A one-dimensional cluster ABCD with contact forces

The real line holds one particle A of mass 4, one particle B of mass 1, one particle C of mass 2 and a fixed centre D. H = Σpᵢ²/2mᵢ + Σgᵢⱼδ(xᵢ − xⱼ) over six pairs (ħ = 1), where g(AB) = 1, g(AC) = 1, g(AD) = −1, g(BC) = 2, g(BD) = −1 and g(CD) = −4. Is ABCD stable, and where is the bottom E of its spectrum?

Decimal bounds are rounded outwards (lower ones down, upper ones up). Percentages come from the printed bounds.

A pair of reduced mass μ has the cusp exp(−κ|x|), with κ = −μg: κ(AB) = −1 × 4/5 = −4/5, κ(AC) = −1 × 4/3 = −4/3, κ(AD) = 1 × 4 = 4, κ(BC) = −2 × 2/3 = −4/3, κ(BD) = 1 × 1 = 1 and κ(CD) = 4 × 2 = 8. So AD is bound at −½ × 4 × 1 = −2, BD is bound at −½ × 1 × 1 = −1/2 and CD is bound at −½ × 8 × 4 = −16.

Share each particle's kinetic energy equally among its attractive pairs (one for A, one for B, one for C), which then have reduced masses μ(AD) = 4, μ(BD) = 1 and μ(CD) = 2. Dropping the AB, AC and BC repulsion leaves E ≥ −Σμg²/2 = −37/2 = −18.5000.

Barta: E is at least the least Hψ/ψ of any positive ψ. The product ψ of the six cusps cancels every δ, and decays in each gap at the rate a = Σκ of the pairs spanning it. With vᵢ = −∂ᵢ ln ψ/mᵢ, the twelve orderings up to reflection have
ordering | a | v | Hψ/ψ = −Σ½mv²
ABCD | 28/15, 7/3, 13 | −7/15, −7/15, −16/3, 0 | −2609/90
ABDC | 28/15, 7/3, 16/3 | −7/15, −7/15, 0, 8/3 | −689/90
ACBD | 28/15, 148/15, 13 | −7/15, −4, −47/15, 0 | −1921/90
ACDB | 28/15, 148/15, −17/15 | −7/15, −4, 0, −17/15 | −1537/90
ADBC | 28/15, 103/15, 16/3 | −7/15, 0, 23/15, 8/3 | −157/18
ADCB | 28/15, 103/15, −17/15 | −7/15, 0, 4, −17/15 | −1537/90
BACD | −17/15, 7/3, 13 | 17/15, −13/15, −16/3, 0 | −2753/90
BADC | −17/15, 7/3, 16/3 | 17/15, −13/15, 0, 8/3 | −833/90
BCAD | −17/15, 103/15, 13 | 17/15, −4, −23/15, 0 | −1921/90
BDAC | −17/15, 148/15, 16/3 | 17/15, 0, 17/15, 8/3 | −929/90
CABD | 16/3, 148/15, 13 | −8/3, −17/15, −47/15, 0 | −1313/90
CBAD | 16/3, 103/15, 13 | −8/3, −23/15, −23/15, 0 | −1169/90
The least value, in BACD, proves E ≥ −2753/90 ≥ −30.5889. The rate between B and ACD is −17/15, so ψ is not normalizable and is no trial state.

The v need not be a gradient. Squaring ∂ᵢ + mᵢvᵢ proves E ≥ −max Σ½mv² whenever the separation speeds of two neighbours, before and after their exchange, add up to at least −2g: −2 for AB, −2 for AC, 2 for AD, −4 for BC, 2 for BD and 8 for CD. The centre D keeps v = 0. The optimum rounds to this, with v reversed and negated in mirror images.
ordering | v | Σ½mv²
ABCD | −0.02, −0.18, −4.01, 0 | 16.0971
ABDC | −0.03, −0.25, 0, 4.01 | 16.11315
ACBD | −0.64, −2.67, −2.36, 0 | 10.7329
ACDB | −0.24, −4.01, 0, 0 | 16.1953
ADBC | −1.32, 0, 2.09, 2.56 | 12.22245
ADCB | −0.42, 0, 3.99, 0 | 16.2729
BACD | 0, −0.24, −4.01, 0 | 16.1953
BADC | 0, −0.42, 0, 3.99 | 16.2729
BCAD | 0, −3.35, −1.58, 0 | 16.2153
BDAC | 0, 0, 1.58, 3.35 | 16.2153
CABD | −2, −0.72, −2.57, 0 | 8.33925
CBAD | −2.19, −1.74, −1.11, 0 | 8.7741
In ADCB, for instance, AD has 0.42 + 1.58 = 2 with DACB, DC has 3.99 + 4.01 = 8 with ACDB and CB has −3.99 + 0.47 = −3.52 with ADBC. Hence E ≥ −16.2729.

For an upper bound, let the rate in a gap depend freely on the two groups that it separates: a = 1.1 for A–BCD, 0.01 for B–ACD, 7.6 for C–ABD, 9.6 for D–ABC, 1.1 for AB–CD, 9.4 for AC–BD and 7.7 for AD–BC.
ordering | probability | v | Σ½mv² | contacts Σga
ABCD | 0.0019 | −0.275, 0, −4.25, 0 | 18.21 | 1.1 + 2.2 − 38.4 = −35.1
ABDC | 0.0024 | −0.275, 0, 0, 3.8 | 14.59 | 1.1 − 1.1 − 30.4 = −30.4
ACBD | 0.0002 | −0.275, −4.15, −0.2, 0 | 17.39 | 1.1 + 18.8 − 9.6 = 10.3
ACDB | 0.2108 | −0.275, −4.15, 0, 0.01 | 17.37 | 1.1 − 37.6 − 0.01 = −36.51
ADBC | 0.0003 | −0.275, 0, 0.1, 3.8 | 14.60 | −1.1 − 7.7 + 15.2 = 6.4
ADCB | 0.2573 | −0.275, 0, 3.845, 0.01 | 14.94 | −1.1 − 30.8 + 0.02 = −31.88
BACD | 0.2064 | −0.01, −0.2725, −4.25, 0 | 18.21 | 0.01 + 1.1 − 38.4 = −37.29
BADC | 0.2607 | −0.01, −0.2725, 0, 3.8 | 14.59 | 0.01 − 1.1 − 30.4 = −31.49
BCAD | 0.0295 | −0.01, −3.845, −0.475, 0 | 15.24 | 0.02 + 7.7 − 9.6 = −1.88
BDAC | 0.0305 | −0.01, 0, 0.45, 3.8 | 14.85 | −0.01 − 9.4 + 7.6 = −1.81
CABD | under 0.0001 | −3.8, −0.45, −0.2, 0 | 14.87 | 7.6 + 9.4 − 9.6 = 7.4
CBAD | under 0.0001 | −3.8, −0.1, −0.475, 0 | 14.90 | 15.2 + 7.7 − 9.6 = 13.3
The unrounded entries give E ≤ −15.9994, and sums of 3, 8 and 24 such functions give −16.0501, −16.0927 and −16.1134 (0.64 s).

Against E ≤ −16.1134, relative gaps are 15% for shared kinetic energy, 90% for Barta and 0.76% for the unrounded v, whose bound is −16.2351 (10 ms). Dropping the AB repulsion costs less than 0.002. Dropping the AC repulsion lowers that to −18.001. Dropping the BC repulsion lowers that to −16.530.

The same bound on the fragments gives thresholds of at least −16.2351 for B + ACD, at least −16.0001 for A + BCD, −16 for AB + CD, at least −2.0292 for C + ABD, −2 for AD + BC, −1/2 for AC + BD and 0 for D + ABC. The upper bound is not below the value for B + ACD, so stability is left open.